Hyperradial lower bounds for the N–N–φ trimer, with and without a three-body force

Three point particles, N–N–φ (N is a nucleon with a spin-averaged force and φ is a meson), are at rest in the continuum with no orbital angular momentum, symmetric in the two N positions. They have ħ²/2m = 20.74 (N) and 19.1 (φ), and the model potentials
v(N–N) = −30.6 exp(−(r/2)²),
v(N–φ) = −342 exp(−(r/0.5)²).
A three-body term W exp(−(ρ/0.6)²) depends on the hyperradius, ρ² = Σ(mᵢ/m₁)|rᵢ − R|², where R is the centre of mass. Energies are in MeV and lengths in fm. Bound the ground-state energy E for W = −40, 0 and 0.5.

Bounds are rounded outwards (lower ones down, upper ones up), with Hall–Post levels rounded down and the K = 0 averages up. Gaps come from the printed numbers.

Pairs. With its coefficients rounded (the levels use them unrounded), an exact identity for the kinetic energy reads 20.47 p₁₂² + 29.80 (p₁₃² + p₂₃²), with p₁₂ = (p₁ − p₂)/2 and p₁₃ = (p₁ − p₃)/2 − (3/32)p₂ and likewise (Hall–Post). The pairs' lowest levels then give E ≥ −3.750 + 2 × (−0.433) = −4.616 for W ≥ 0, and a negative W can be added at its full depth.

The hyperradial bound. At fixed ρ, let U(ρ) be the lowest level of 20.74(ℒ² + 15/4)/ρ² + Σv, where the hyperangular Laplacian ℒ² is K(K + 4) on harmonics of degree K. Replacing that operator by U can only lower H, so E is above the lowest level of −20.74 d²/dρ² + U plus the three-body term. Truncating the harmonics would overestimate U. Instead, the harmonics left out lend their excess kinetic energy to the pairs, a share γ to each. With P the projector on those kept, v becomes the Schur complement [P(v + γ)⁻¹P]⁻¹ − γ, which underestimates U. Any fixed K fails far out. There one cuts a cap around each pair's collisions, with Neumann edges, and solves that pair alone, which holds for all larger ρ too. Below, the average over shapes is an uncertified overestimate of U, and the rest are lower bounds; a dash leaves it to the caps.
ρ | K = 0 average | K ≤ 6 | K ≤ 14 | K ≤ 30 | K ≤ 80 | caps
0.32 | 259.2 | 258.2 | 258.2 | 258.2 | 258.2 | −667.8
0.4 | 69.03 | 66.90 | 66.90 | 66.90 | 66.90 | −600.7
0.6 | −27.92 | −34.79 | −34.79 | −34.79 | −34.79 | −447.5
0.8 | −20.01 | −29.96 | −29.88 | −29.88 | −29.88 | −311.9
1.1 | −8.27 | −19.40 | −18.28 | −18.28 | −18.28 | −170.8
1.5 | −4.07 | – | −11.64 | −11.62 | −11.62 | −83.59
2.1 | −1.79 | – | −6.45 | −6.13 | −6.13 | −42.56
3.2 | 0.50 | – | – | −1.85 | −1.84 | −17.56
5 | 1.08 | – | – | −0.69 | −0.47 | −7.35
10 | 0.52 | – | – | – | −0.14 | −1.62
26 | 0.10 | – | – | – | – | −0.28
The well's bottom is at least −36.11, near ρ = 0.64. Concavity in v carries the bounds between grid points, and the radial problem uses a fine step function below them, or below the 15/4 term plus Σ min v where that is higher.

Lower bounds on E, each with its gap to the best upper bound (under Results), relative to that bound's size. Except for Hall–Post, a time covers only that row's new bounds on U, without the radial problem:
method | W = −40 | W = 0 | W = 0.5 | time
Hall–Post | −44.616 (6490%) | −4.616 (1037%) | −4.616 (1044%) | 0.3 s
caps and min v | −250 (36828%) | −241 (59260%) | −241 (59627%) | 13 s
K ≤ 6 | −38.0 (5513%) | −37.5 (9136%) | −37.5 (9194%) | 3.4 s
K ≤ 14 | −10.35 (1429%) | −10.23 (2420%) | −10.23 (2435%) | 5.3 s
K ≤ 30 | −2.60 (284%) | −2.52 (521%) | −2.52 (525%) | 7.9 s
K ≤ 80 | −0.901 (33%) | −0.637 (57%) | −0.635 (57%) | 33 s
At W = 0 the hyperradial bound passes Hall–Post at K ≤ 30.

Temple's bound is not used, as no useful bound on the second level was proved. Upper bounds ⟨H⟩ come from sums of correlated Gaussians, each timed from an already tuned start:
W | Gaussians | ⟨H⟩ | time
−40 | 16 | −0.6728 | 0.2 s
−40 | 48 | −0.6770 | 1.4 s
0 | 16 | −0.4005 | 0.2 s
0 | 48 | −0.4060 | 1.5 s
0.5 | 16 | −0.3980 | 0.2 s
0.5 | 48 | −0.4035 | 1.6 s

Results. The deepest pair is in [−0.07726, −0.07725]. For W = −40, −0.901 ≤ E ≤ −0.6770 (the trial state's rms ρ is 5.39); no function of ρ alone was found to bind. For W = 0, −0.637 ≤ E ≤ −0.4060 (the trial state's rms ρ is 6.96); no function of ρ alone was found to bind. For W = 0.5, −0.635 ≤ E ≤ −0.4035 (the trial state's rms ρ is 6.98); no function of ρ alone was found to bind.